Bosons with three-body repulsion on the triangular tube at filling 1/2

Each site of the infinite triangular tube (three legs, joined by a triangle of rungs at every step) holds any number of bosons, n = b†b. A site has 2 leg bonds and 2 rung bonds.
H = −Σ_leg K_ij − Σ_rung K_ij + Σ u_i, with K_ij = b_i†b_j + h.c. and u = (5/3)n(n − 1)(n − 2).
Bound e, the lowest energy per site at mean density ⟨n⟩ = 1/2.

Bounds and percentage ranges are rounded outwards (lower ends down, upper ends up). Gaps and other percentages come from the printed numbers.

Anderson's bound writes H as a sum of overlapping cluster Hamiltonians h, each at least its lowest level. A chemical potential handles the density: replacing u by v = u + 4n shifts e by 2. Each h conserves N = Σ n, so small N can be diagonalized (levels at or near the minimum are rounded down, to certified floors). For the tail of large N, h is bounded by a sum of one-site floors, since ±K_ij ≤ n_i + n_j.
A leg bond has h = −K₁₂ + ¼(v₁ + v₂). On |1, 1⟩, |2, 0⟩ (symmetrized) it is [2, −2; −2, 2]. For N = 0…2 the lowest levels are 0, −0.0001, −0.0001. For whole n the floor is (5/12)n³ − 1.25n² + (5/6)n ≥ 0 on each end, so h ≥ 0 for all N.
A rung bond has the same h as a leg bond.
So e ≥ −2 − 0.0001 − 0.0001 ≥ −2.001.

For the star of bonds around a site, let h be 0.52u + 1.91n at the centre, plus the mean of 0.24u + 0.94n − K over its 2 leg neighbours, plus the mean of 0.24u + 0.93n − K over its 2 rung neighbours. For N = 0…6 the lowest levels are 0, −0.044, −0.0885, −0.089, −0.028, 0.105, 0.324, and none is below 0.649 from there to N = 10. For whole n the floor is (13/15)n³ − 2.6n² + (493/300)n ≥ n − 2.18 on the centre, 0.2n³ − 0.6n² + 0.37n ≥ n − 2.06 on each of 2 tips and 0.2n³ − 0.6n² + 0.365n ≥ n − 2.07 on each of 2 tips, so h ≥ N − 10.44, which is at least 0.56 from N = 11 on. The stars add up to H with u replaced by u + 3.78n, so e ≥ −1.89 − 0.089 ≥ −1.979.

Trial states bound e from above. The best Gutzwiller product of one-site states that was found has probabilities P(0), P(1), … ≈ 0.586, 0.331, 0.079, 0.004, <0.001, … with |⟨b⟩| = 0.70. From its unrounded amplitudes, on-site energy 0.039 and hopping −1.957 give e ≤ −1.918. Products of clusters of 2 sites, holding 1/2 of the leg bonds, give −1.920. Matrix-product states of bond dimension 2, 4, 8 and 12 give −1.933, −1.936, −1.937 and −1.938.

In the table, a cluster's bonds first have equal weights within a class, each with its share of its ends. Then each u, n and bond gets its own weight. The chemical potential is optimized for every entry. Sectors up to the listed N (lower for a row's smaller clusters) are certified one by one, on symmetric states, which hold the lowest level by Perron–Frobenius. A double star is a bond and every bond that touches it. A star's rim is the bonds among its tips. 'With all neighbours' adds every adjacent site, and all bonds among them. An asterisk means that the tail's floor is reached, so a higher N could do better. Gaps from the reweighted bounds to −1.938 are relative to T = 1.97, the size of the hopping energy in the matrix-product state.
clusters | sites | N ≤ | states in the largest sector | e ≥ (equal) | e ≥ (reweighted) | gap | seconds
bonds | 2, 2 | 24 | 13 | −2.001 | −2.001 | 3.2% | 0.2
triangles + leg bonds | 3, 2 | 6 | 7 | −2.001 | −2.001 | 3.2% | 0.1
4-rings | 4 | 9 | 55 | −2.001 | −2.001 | 3.2% | 0.2
stars | 5 | 10 | 336 | −1.979 | −1.979 | 2.1% | 0.6
stars with their rims | 5 | 10 | 336 | −1.980 | −1.979 | 2.1% | 0.8
sections 2 sites long | 6 | 12 | 561 | −1.976 | −1.976 | 1.9% | 0.3
double stars | 8, 7 | 16 | 42271 | −1.966 | −1.964 | 1.3% | 25
bonds with all neighbours | 8, 7 | 16 | 62997 | −1.965 | −1.963* | 1.3% | 33
triangles with all neighbours | 9 | 17 | 91806 | −2.001* | −2.001* | 3.2% | 33

For the bonds with all neighbours, leaving the weights of n, of u or of the bonds unoptimized gives −1.965, −1.965 or −1.965. With all weights free, also making equivalent sites agree on every P(n) up to n = 4 adds nothing visible. Thus −1.963 ≤ e ≤ −1.938, and the Gutzwiller bound is too high by 1.0% to 2.3% of T.

With the hopping scaled by s, using reweighted sections 2 sites long:
s | e ≥ | Gutzwiller e ≤ | its largest |⟨b⟩|
1/4 | −0.491 | −0.467 | 0.69
1/2 | −0.984 | −0.945 | 0.69
3/4 | −1.480 | −1.430 | 0.70
5/4 | −2.474 | −2.408 | 0.70
3/2 | −2.972 | −2.900 | 0.70
2 | −3.969 | −3.888 | 0.70
As e is concave in s, the true hopping energy at s = 1 is at least (−3.969 + 1.938)/1 = −2.031 and at most (−1.938 + 0.491)/0.75 < −1.929.